Magnetization steps of spins 3/2 on a closed ladder of 4 rungs with crossed diagonals

All 8 sites have spin s = 3/2. H = Σ J Sᵢ·Sⱼ over 20 bonds:
J = 3 on 1–5, 2–6, 3–7, 4–8
J = 1 on 1–2, 1–4, 1–6, 1–8, 2–3, 2–5, 2–7, 3–4, 3–6, 3–8, 4–5, 4–7, 5–6, 5–8, 6–7, 7–8
Bound the lowest energy E(S) of each total spin. With M the total Sᶻ, which M are provably the ground state's in H − hM?

Bounds on E(S) are rounded outwards (lower ones down, upper ones up). Gaps, steps and percentages come from the printed numbers.

The polarized state has E(12) = 16×2.25 + 4×6.75 = 63. A magnon Σ uᵢS⁻ᵢ lowers this by ε if εuᵢ = Σⱼ J sⱼ(uᵢ − uⱼ). Here Σⱼ J sⱼ is 10.5 on every site, which leads to ε(ε − 6)²(ε − 12)(ε − 15)⁴ = 0. The largest ε is 15 (4-fold). With each spin split into 2s spins 1/2, magnons are bosons whose hard cores and SᶻSᶻ repulsion (J > 0) only raise the energy, so E(12 − k) ≥ 63 − 15k, and ε is the saturation field. A mode with this ε has u = 1 on {1} and −1 on {5}, and 0 elsewhere. Another lives on {3,7}. No bond joins these sets, so the bound is attained for k ≤ 2, and M jumps by at least 2 at h = 15.

For S = 4, split H − 5M into solvable pieces, whose minima add up to a lower bound. S(A) sums the spins on the sites A, and a ⊗ b → c gives the sizes of two spins and of their sum. M′ is a piece's own M:
  S₁·S₅ − M′ is least at 3/2 ⊗ 3/2 → 0: −3.75 − 1×0 = −3.75; likewise S₂·S₆, S₃·S₇ and S₄·S₈
  0.5 S(1,2,5,6)² − 2M′ is least at spin 1: 0.5×2 − 2×1 = −1; likewise S(1,4,5,8)², S(2,3,6,7)² and S(3,4,7,8)²
Bonds in several pieces get their full J: 3×1 = 3 on 1–5 (and bonds equivalent by symmetry). The pieces' fields total 2×2 + 1 = 5 on every site. Subtract the squares' s(s+1) terms, 30. The sum is −4×3.75 − 4×1 − 30 = −49, so at M = S, E(S) ≥ −49 + 5S.

A moment bound minimizes ⟨H⟩ requiring only ⟨O†O⟩ ≥ 0 for spin polynomials O of a given degree (at degree 3, scalars and vectors on connected sites), and that S² acts as S(S+1) in the moments used. From degree 2 it also uses two facts about a sector's lowest state: ⟨[H, Sᵢ·Sⱼ×Sₖ]⟩ = 0, and ⟨[O, [H, O]]⟩ ≥ 0 for O = Σ c Sᵢ·Sⱼ. At S = 4 the sizes are 3 (<0.1 s), 22 (<0.1 s) and 102 (0.1 s) moments. Certified bounds on E(S), with the pieces retuned for each S:
S | multiplets | magnons ≥ | pieces ≥ | degree 1 ≥ | degree 2 ≥ | degree 3 ≥ | trial ≤
11 | 7 | 48.00 | 48.00 | 37.49 | 47.12 | 47.97 | 48.00
10 | 28 | 33.00 | 33.00 | 23.74 | 32.49 | 32.99 | 33.00
9 | 84 | 18.00 | 20.00 | 11.24 | 19.12 | 19.46 | 20.01
8 | 202 | 3.00 | 7.00 | −0.01 | 6.99 | 6.99 | 7.01
7 | 406 | −12.00 | −3.00 | −10.01 | −3.88 | −3.88 | −2.99
6 | 700 | −27.00 | −13.00 | −18.76 | −13.51 | −13.51 | −12.99
5 | 1044 | −42.00 | −21.00 | −26.26 | −21.88 | −21.88 | −20.99
4 | 1351 | −57.00 | −29.00 | −32.51 | −29.01 | −29.01 | −28.99
3 | 1505 | −72.00 | −34.00 | −37.51 | −34.88 | −34.88 | −33.99
2 | 1400 | −87.00 | −39.00 | −41.26 | −39.51 | −39.45 | −38.99
1 | 1000 | −102.00 | −42.00 | −43.76 | −42.88 | −42.77 | −41.99
0 | 364 | −117.00 | −45.00 | −45.01 | −45.01 | −45.01 | −44.99

Relative to the spectrum's width, about 63 + 44.99 = 107.99, the worst gaps to the trial energies are 67% for magnons (at S = 0), mere rounding for pieces, 9.7% for degree 1 (at S = 11), 0.82% for degree 2 (at S = 1) and 0.82% for degree 3 (at S = 3).

M = S is lowest wherever its trial energy − hS is below the lower bound − hS′ of every other spin S′. That proves these steps below saturation:
  M = 0 between h = 0 and −42 + 44.99 = 2.99
  M = 2 between h = −38.99 + 42 = 3.01 and −34 + 38.99 = 4.99
  M = 4 between h = −28.99 + 34 = 5.01 and −21 + 28.99 = 7.99
  M = 6 between h = −12.99 + 21 = 8.01 and −3 + 12.99 = 9.99
  M = 8 between h = 7.01 + 3 = 10.01 and 20 − 7.01 = 12.99
  M = 10 between h = 33 − 20 = 13 and 48 − 33 = 15
The widest of these, at M = 0, spans 20% of the saturation field. The table leaves M = 1, 3, 5, 7 and 9 undecided.